How much do the electrons of Xe⁹⁺ repel?

Xe⁹⁺ (rhodium-like xenon) has 45 electrons and a fixed nucleus, with H = Σᵢ(−½∇ᵢ² − 54/rᵢ) + W (continuum, nonrelativistic, atomic units), where W sums 1/rᵢⱼ over 990 pairs. Bound ⟨W⟩ and ⟨Σ1/rᵢ⟩ in an exact ground state, of energy E.

Bounds are rounded outwards (lower ones down, upper ones up). The gap and percentages come from the printed numbers.

The Hartree–Fock determinant [Kr] 4d⁹ ²D gives E ≤ −7210. So for any number t, a lower bound L on H + tW gives, in the ground state, t⟨W⟩ ≥ L − E ≥ L + 7210. Smearing the 45 electrons to Gaussians of width s lowers their repulsion, and their difference from a screening charge (charges q shaped like exp(−r²/a²)) has a positive Coulomb energy. Dropping that square gives Onsager's inequality W ≥ Σᵢu(rᵢ) − D, with u(r) = maxₛ[Σq erf(r/√(a² + s²))/r − 1/(√(2π)s)] and D = ΣΣqq′/√(π(a² + a′²)). That leaves independent electrons, whose lowest levels we add up. At t = 0, (q, a) = (1.8, 0.028), (6, 0.081), (16.7, 0.22), (20.3, 0.65) gives D ≤ 2590.18 (the unrounded sum of self-energies near 46.2, 177, 506, 253 and cross terms near 142, 153, 63.4, 482, 210, 557). At a few radii, with one term for each Gaussian and the smeared electron's self-energy last, adding the terms as rounded:

r | best s | u(r) | screened charge 54 − ru
0.02 | 0.020 | 53 + 80 + 85 + 35 − 20 = 233 | 49.3
0.05 | 0.029 | 33.1 + 70.7 + 83.5 + 35.1 − 13.8 = 208.6 | 43.6
0.1 | 0.045 | 17.9 + 52.4 + 78.7 + 34.9 − 8.9 = 175.0 | 36.5
0.2 | 0.074 | 9.0 + 29.7 + 64.9 + 34.0 − 5.4 = 132.2 | 27.6
0.5 | 0.17 | 3.60 + 12.00 + 33.03 + 28.72 − 2.35 = 75.00 | 16.5
1 | 0.34 | 1.80 + 6.00 + 16.69 + 19.21 − 1.17 = 42.53 | 11.5
2 | 0.83 | 0.90 + 3.00 + 8.34 + 10.08 − 0.48 = 21.84 | 10.3

Lower bounds on the filled levels of −½∇² − 54/r + u are 1s² −1231.83, 2s² −194.49, 2p⁶ −184.43, 3s² −45.20, 3p⁶ −40.77, 3d¹⁰ −32.31, 4s² −12.86, 4p⁶ −11.21, 4d⁹ −8.27, so E ≥ −4784.75 − 2590.18 ≥ −7375. That gap, 165 or 2.3% of the upper bound's size, gets divided by t, so t can't be small, while a large t distorts the atom.

The ground state's kinetic energy is |E| (virial theorem), so rescaling it gives the sharper 2|E| − t⟨W⟩ ≤ 2√(|E||L|). As |E| − √(|E||L|) grows with |E| here, 7210 may stand for |E|. The table shows both versions.

t | L | ⟨W⟩, plain | ⟨W⟩, rescaled
−1 | −10298 | ≤ 3088 | ≤ 2814
−0.95 | −10127 | ≤ 3071 | ≤ 2811
−0.7 | −9309 | ≤ 2999 | ≤ 2808
−0.5 | −8701 | ≤ 2982 | ≤ 2842
−0.3 | −8137 | ≤ 3090 | ≤ 2997
−0.2 | −7871 | ≤ 3305 | ≤ 3233
−0.1 | −7617 | ≤ 4070 | ≤ 4015
0.1 | −7146 | ≥ 640 | ≥ 641
0.2 | −6930 | ≥ 1400 | ≥ 1413
0.3 | −6732 | ≥ 1593 | ≥ 1620
0.5 | −6390 | ≥ 1640 | ≥ 1689
0.7 | −6113 | ≥ 1567 | ≥ 1631
1 | −5776 | ≥ 1434 | ≥ 1513

At t = −0.7, with u and D multiplied by 0.3, (q, a) = (1.6, 0.026), (5.5, 0.072), (16.3, 0.17), (21.7, 0.42) gives 0.3D ≤ 1024.94 (the unrounded sum of self-energies near 11.8, 50.3, 187, 134 and cross terms near 38.9, 51.3, 27.9, 164, 94.8, 264) and, per electron, the lower bounds 1s² −1377.71, 2s² −303.56, 2p⁶ −299.84, 3s² −119.92, 3p⁶ −117.99, 3d¹⁰ −114.38, 4s² −62.40, 4p⁶ −61.41, 4d⁹ −59.64, so H + tW ≥ −8283.18 − 1024.94 ≥ −9309. Hence ⟨W⟩ ≤ 2(7210 − √(7210 × 9309))/(−0.7) ≤ 2808.

At t = 0.5, with u and D multiplied by 1.5, (q, a) = (2, 0.03), (7.1, 0.095), (17.8, 0.3), (10.4, 1.1) gives 1.5D ≤ 2629.03 (the unrounded sum of self-energies near 79.8, 318, 632, 58.8 and cross terms near 241, 200, 32.0, 680, 113, 275) and, per electron, the lower bounds 1s² −1173.88, 2s² −155.88, 2p⁶ −142.87, 3s² −22.76, 3p⁶ −17.81, 3d¹⁰ −8.52, 4s² −1.67, 4p⁶ −0.48, 9 at the edge of the continuum −0.01, so H + tW ≥ −3760.63 − 2629.03 ≥ −6390. Hence ⟨W⟩ ≥ 2(7210 − √(7210 × 6390))/0.5 ≥ 1689.

So 1689 ≤ ⟨W⟩ ≤ 2808, around the determinant's 2460. The width is 45% of that value and 6.8 times the energy gap, and rescaling removed 17% of the plain interval. The virial theorem also gives 54⟨Σ1/rᵢ⟩ = ⟨W⟩ + 2|E|, so ⟨Σ1/rᵢ⟩ is between (1689 + 14420)/54 ≥ 298 and (2808 + 14750)/54 ≤ 326. The determinant has 2 × 53.5 + 2 × 12.3 + 6 × 12.3 + 2 × 4.5 + 6 × 4.4 + 10 × 4.3 + 2 × 1.9 + 6 × 1.8 + 9 × 1.6 ≈ 313, subshell by subshell. The ratio of repulsion to nuclear attraction, ⟨W⟩/(⟨W⟩ + 2|E|), lies between 0.102 and 0.163.